How densely can fermions fill a Landau level with some angular momenta forbidden?

Spinless fermions occupy one Landau level of the infinite plane, with magnetic length 1, and m is a pair's relative angular momentum. We bound the greatest filling ν, in particles per flux quantum, at which (a) no pair has m = 7; (b) no pair has m = 7 or 9; (c) no pair has m = 1, 3, 5 or 7.

Ceilings on ν are rounded up, and ratios come from the printed numbers.

The guiding centres Rⱼ have a structure factor s = ⟨|Σⱼ exp(ik·Rⱼ)|²⟩/N ≥ 0, averaged over angles and without the mean density's peak. Write x = k² and [f] = ∫s f exp(−x/2) dx. A particle has on average aₘ = 2ν − 2(−1)ᵐ + [Lₘ] ≥ 0 partners of relative angular momentum m, with Laguerre's Lₘ(x). The statistics make aₘ = 0 for even m. A nonnegative function has a nonnegative moment, and adding amplitudes until only ν is left caps ν. Interval arithmetic proves each inequality for all x ≥ 0.

Those are the pair constraints. For three-fermion operators O, ⟨O†O + OO†⟩ ≥ 0 gives matrix conditions on the same unknowns. T2 is for a pair with odd m and a hole with angular momentum j about it, up to some m + j. Its diagonal is aₘ/4 + [ψ] ≥ 1, where ψ = 2(i!/(i + l)!) xˡ Lᵢ⁽ˡ⁾(x)² exp(−x/2), i = min(m, j) and l = |m − j|.

(a) a₇ = 0. Laughlin's Π(zᵢ − zⱼ)⁹ reaches ν = 1/9.
W = 0.284L₀ + 0.184L₂ + 0.151L₄ + 0.13L₆ + 0.176L₇ + 0.087L₈ − 0.009L₁₀ − 0.002L₁₁ = 1.001 − 3.568x + 8.657x²/2 − 12.826x³/6 + 11.801x⁴/24 − 6.156x⁵/120 + 0.984x⁶/720 + 0.868x⁷/5040 − 0.648x⁸/40320 + 0.2x⁹/362880 − 0.031x¹⁰/3628800 + 0.002x¹¹/39916800 ≥ 0

x | 0.5 | 0.7 | 1 | 2 | 3.8 | 7 | 10.2 | 15
W | 0.061 | 0.001 | 0.066 | 0.409 | 0.001 | 3.192 | 0.032 | 142

So 0 ≤ [W] + 0.002a₁₁ = 1.306 − 2.002ν, and ν ≤ 0.6524.

(b) a₇ = a₉ = 0. Laughlin's Π(zᵢ − zⱼ)¹¹ reaches ν = 1/11.
W = 0.29L₀ + 0.18L₂ + 0.15L₄ + 0.14L₆ + 0.17L₇ + 0.08L₈ = 1.01 − 3.63x + 8.99x²/2 − 13.83x³/6 + 13.8x⁴/24 − 8.89x⁵/120 + 3.57x⁶/720 − 0.81x⁷/5040 + 0.08x⁸/40320 ≥ 0

x | 0.5 | 0.7 | 1 | 2 | 3.8 | 7 | 10.2 | 15
W | 0.064 | 0.007 | 0.076 | 0.417 | 0.016 | 3.122 | 0.404 | 135

So 0 ≤ [W] = 1.34 − 2.02ν, and ν ≤ 0.6634.

(c) a₁ = a₃ = a₅ = a₇ = 0. Laughlin's Π(zᵢ − zⱼ)⁹ reaches ν = 1/9. Use T2 for m = 3 and j = 2, with ψ = (2/3)x(3 − 3x + (1/2)x²)² exp(−x/2).
W = 0.2934L₀ + 0.1762L₁ + 0.18L₂ + 0.094375L₃ + 0.0915L₄ + 0.0811L₅ + 0.0529L₆ + 0.025L₇ + 0.0078L₈ − 0.0011L₁₀ − 0.0011L₁₁ − 0.1097ψ = 1.000075 − 2.122525x + 3.250025x²/2 − 3.327675x³/6 + 2.1175x⁴/24 − 0.5749x⁵/120 − 0.2929x⁶/720 + 0.4076x⁷/5040 − 0.2232x⁸/40320 + 0.0715x⁹/362880 − 0.0132x¹⁰/3628800 + 0.0011x¹¹/39916800 − 0.1097ψ ≥ 0

x | 0.5 | 1 | 1.4 | 2 | 4 | 5.5 | 7 | 10
W | 0.206 | 0.020 | 0.0001 | 0.006 | 0.0002 | 0.001 | 0.009 | 0.033

So 0 ≤ [W] + 0.0011a₁₁ + 0.1097(a₃/4 + [ψ] − 1) = 0.38815 − 2.00015ν, and ν ≤ 0.1941.

Optimized ceilings on ν follow, first from the pair constraints up to a given m, and last with one group of them left out.

Constraints | (a) | (b) | (c) | Time
m ≤ 7 | 1.0001 | – | 0.2501 | 0.02 s
m ≤ 9 | – | 0.6539 | – | 0.02 s
m ≤ 11 | 0.6510 | 0.5744 | 0.1991 | 0.03 s
m ≤ 15 | 0.6413 | 0.5737 | 0.1943 | 0.06 s
m ≤ 19 | 0.6404 | 0.5736 | 0.1919 | 0.07 s
pairs and T2 to 4 | 0.6404 | 0.5540 | 0.1919 | 0.08 s
pairs and T2 to 10 | 0.4296 | 0.4017 | 0.1844 | 0.2 s
pairs and T2 to 16 | 0.3976 | 0.3619 | 0.1747 | 0.9 s
m ≤ 19 without aₘ ≥ 0 | 0.6404 | 0.5736 | 0.1960 | –

So the greatest filling lies (a) between 1/9 and 0.3976, a ratio of 3.58; (b) between 1/11 and 0.3619, a ratio of 3.98; (c) between 1/9 and 0.1747, a ratio of 1.57. With pair constraints alone, the relaxations' optima begin with these uncertified amplitudes, where 0 means under 0.0005:

m | 1 | 3 | 5 | 7 | 9 | 11
(a) aₘ | 2.43 | 2.63 | 2.93 | 0 | 3.36 | 3.25
(b) aₘ | 1.23 | 3.03 | 4.02 | 0 | 0 | 4.95
(c) aₘ | 0 | 0 | 0 | 0 | 6.13 | 0